Critical couplings of the finite-range well 1/r + 4r in two dimensions, from Birman–Schwinger traces

In the continuum in two dimensions, H = −∇² − g v(r) (ħ = 1, mass ½), with v(r) = 1/r + 4r for r < 1 and v = 0 beyond. Bound states with |m| = 1 appear at couplings g₁ < g₂ < …. Bound the first two from the sums Tₙ = Σⱼ gⱼ⁻ⁿ, then repeat for |m| = 2 and for |m| = 3.

Bounds are rounded outwards (lower ones down, upper ones up). Percentages come from the printed numbers.

At zero energy the radial function is r f, with f″ + 3f′/r = −g v f and f(0) = 1. It joins 1/r at r = 1 when the Jost function D(g) = f(1) + f′(1)/2 vanishes. In f = Σ(−g)ⁿfₙ, with f₀ = 1, the step from v fₙ to fₙ₊₁ turns r^p into r^(p+2)/((p + 2)(p + 4)). With D = Σ(−g)ⁿdₙ, so that dₙ₊₁ = ∫₀¹ r v fₙ dr/2:

v f₀ = 1/r + 4r
f₁ = r/3 + 4r³/15
d₁ = 1/2 + 2/3 = 7/6 ≈ 1.166667
v f₁ = 1/3 + 8r²/5 + 16r⁴/15
f₂ = r²/24 + r⁴/15 + r⁶/45
d₂ = 1/12 + 1/5 + 4/45 = 67/180 ≈ 0.3722222
v f₂ = r/24 + 7r³/30 + 13r⁵/45 + 4r⁷/45
f₃ = r³/360 + r⁵/150 + 13r⁷/2835 + 4r⁹/4455
d₃ = 1/144 + 7/300 + 13/630 + 2/405 = 12667/226800 ≈ 0.05585097
v f₃ = r²/360 + 4r⁴/225 + 443r⁶/14175 + 40r⁸/2079 + 16r¹⁰/4455
f₄ = r⁴/8640 + r⁶/2700 + 443r⁸/1134000 + r¹⁰/6237 + 2r¹²/93555
d₄ = 1/2880 + 1/675 + 443/226800 + 2/2079 + 2/13365 = 20929/4276800 ≈ 0.004893612
d₅ ≈ 0.0002817602, d₆ ≈ 0.00001148895

Decimals are shown rounded, and later steps use unrounded values. D is the determinant Π(1 − g/gⱼ) of a positive kernel, so T₁ = d₁, T₂ = d₁T₁ − 2d₂, and so on by Newton's identities:

T₂ = 49/36 − 67/90 = 37/60 ≈ 0.6166667
T₃ = 259/360 − 469/1080 + 12667/75600 = 3803/8400 ≈ 0.4527381
T₄ = 3803/7200 − 2479/10800 + 12667/194400 − 20929/1069200 = 284/825 ≈ 0.3442424
T₅ ≈ 0.2632380, T₆ ≈ 0.2015042

Positivity means Tₙ^(−1/n) < g₁ < Tₙ₋₁/Tₙ. By Bonferroni's inequalities, the first zero of D cut off at order n is a lower bound for odd n and an upper one for even n. A validated node count gives 1.30604153 < g₁ < 1.30604154, and brackets give each printed bound's relative error, from the middle of that interval.

n | Tₙ^(−1/n) | Tₙ₋₁/Tₙ | zero at order n
1 | 0.85 (35%) | none | 0.85 (35%)
2 | 1.273 (2.5%) | 1.90 (45%) | none
3 | 1.3023 (0.29%) | 1.363 (4.4%) | 1.278 (2.1%)
4 | 1.30552 (0.040%) | 1.3152 (0.70%) | 1.3084 (0.18%)
5 | 1.305961 (0.0062%) | 1.3078 (0.13%) | 1.30591 (0.010%)
6 | 1.306028 (0.0010%) | 1.30637 (0.025%) | 1.3060466 (0.00039%)

Four traces also define a 2×2 Ritz problem, (T₁ − gT₂)(T₃ − gT₄) = (T₂ − gT₃)², or g² − 16.74558g + 20.23194 = 0. Its roots G₁ ≈ 1.310803 and G₂ ≈ 15.435 give g₁ ≤ 1.3109, 1.9 times closer than T₃/T₄, and g₂ ≤ 15.44. Taking G₂⁻⁴ ≈ 0.0000176 out of T₄ raises that trace's bound from 1.305521 to g₁ ≥ 1.305537, which removes 3.1% of its error. Taking G₁⁻² ≈ 0.58200 out of T₂ gives g₂ ≥ 5.37, which is 19% below the node count's g₂ ≈ 6.6074.

For |m| = 2, the divisor is (p + 2)(p + 6) and D = f(1) + f′(1)/4:
v f₀ = 1/r + 4r
f₁ = r/5 + 4r³/21
d₁ = 1/4 + 1/3 = 7/12 ≈ 0.5833333
v f₁ = 1/5 + 104r²/105 + 16r⁴/21
f₂ = r²/60 + 13r⁴/420 + 4r⁶/315
d₂ = 1/40 + 13/210 + 2/63 = 299/2520 ≈ 0.1186508
v f₂ = r/60 + 41r³/420 + 43r⁵/315 + 16r⁷/315
f₃ = r³/1260 + 41r⁵/18900 + 43r⁷/24255 + 16r⁹/36855
d₃ = 1/720 + 41/8400 + 43/8820 + 4/2835 = 9967/793800 ≈ 0.01255606
v f₃ = r²/1260 + 101r⁴/18900 + 3802r⁶/363825 + 21356r⁸/2837835 + 64r¹⁰/36855
f₄ = r⁴/40320 + 101r⁶/1134000 + 1901r⁸/17463600 + 5339r¹⁰/99324225 + r¹²/110565
d₄ = 1/20160 + 101/453600 + 1901/5821200 + 5339/28378350 + 4/110565 = 24643/29937600 ≈ 0.0008231455
T₂ = 49/144 − 299/1260 = 173/1680 ≈ 0.1029762
T₃ = 173/2880 − 299/4320 + 9967/264600 = 6709/235200 ≈ 0.02852466
T₄ = 6709/403200 − 51727/4233600 + 9967/1360800 − 24643/7484400 = 2361907/279417600 ≈ 0.008452964
Then g² − 35.09878g + 106.2591 = 0, so 3.2980 ≤ g₁ ≤ 3.347 and, from T₂, 8.5 ≤ g₂ ≤ 31.8.

For |m| = 3, the divisor is (p + 2)(p + 8) and D = f(1) + f′(1)/6:
v f₀ = 1/r + 4r
f₁ = r/7 + 4r³/27
d₁ = 1/6 + 2/9 = 7/18 ≈ 0.3888889
v f₁ = 1/7 + 136r²/189 + 16r⁴/27
f₂ = r²/112 + 17r⁴/945 + 2r⁶/243
d₂ = 1/84 + 17/567 + 4/243 = 397/6804 ≈ 0.05834803
v f₂ = r/112 + 29r³/540 + 682r⁵/8505 + 8r⁷/243
f₃ = r³/3024 + 29r⁵/29700 + 682r⁷/773955 + 8r⁹/32805
d₃ = 1/2016 + 29/16200 + 341/178605 + 4/6561 = 1235819/257191200 ≈ 0.004805059
d₄ ≈ 0.0002537305
T₂ = 49/324 − 397/3402 = 235/6804 ≈ 0.03453851
T₃ = 235/17496 − 397/17496 + 1235819/85730400 = 442019/85730400 ≈ 0.005155919
T₄ ≈ 0.0020050796 − 0.0020152538 + 0.0018686342 − 0.0010149222 ≈ 0.0008435378
Then g² − 58.78582g + 318.3691 = 0, so 5.868 ≤ g₁ ≤ 6.04 and, from T₂, 11.8 ≤ g₂ ≤ 52.8.

In these two cases node counts give g₁ ≈ 3.3044 and 5.8939, and g₂ ≈ 11.310 and 16.515, so g₂/g₁ goes from 5.06 to 3.42 and 2.80. Bargmann's 1/T₁ now falls short of g₁ by 48% and 56%, and T₂^(−1/2) by 5.7% and 8.7%. These intervals don't order the second |m| = 1 level and the first |m| = 3 level, which the node count puts at g ≈ 6.6074 and 5.8939.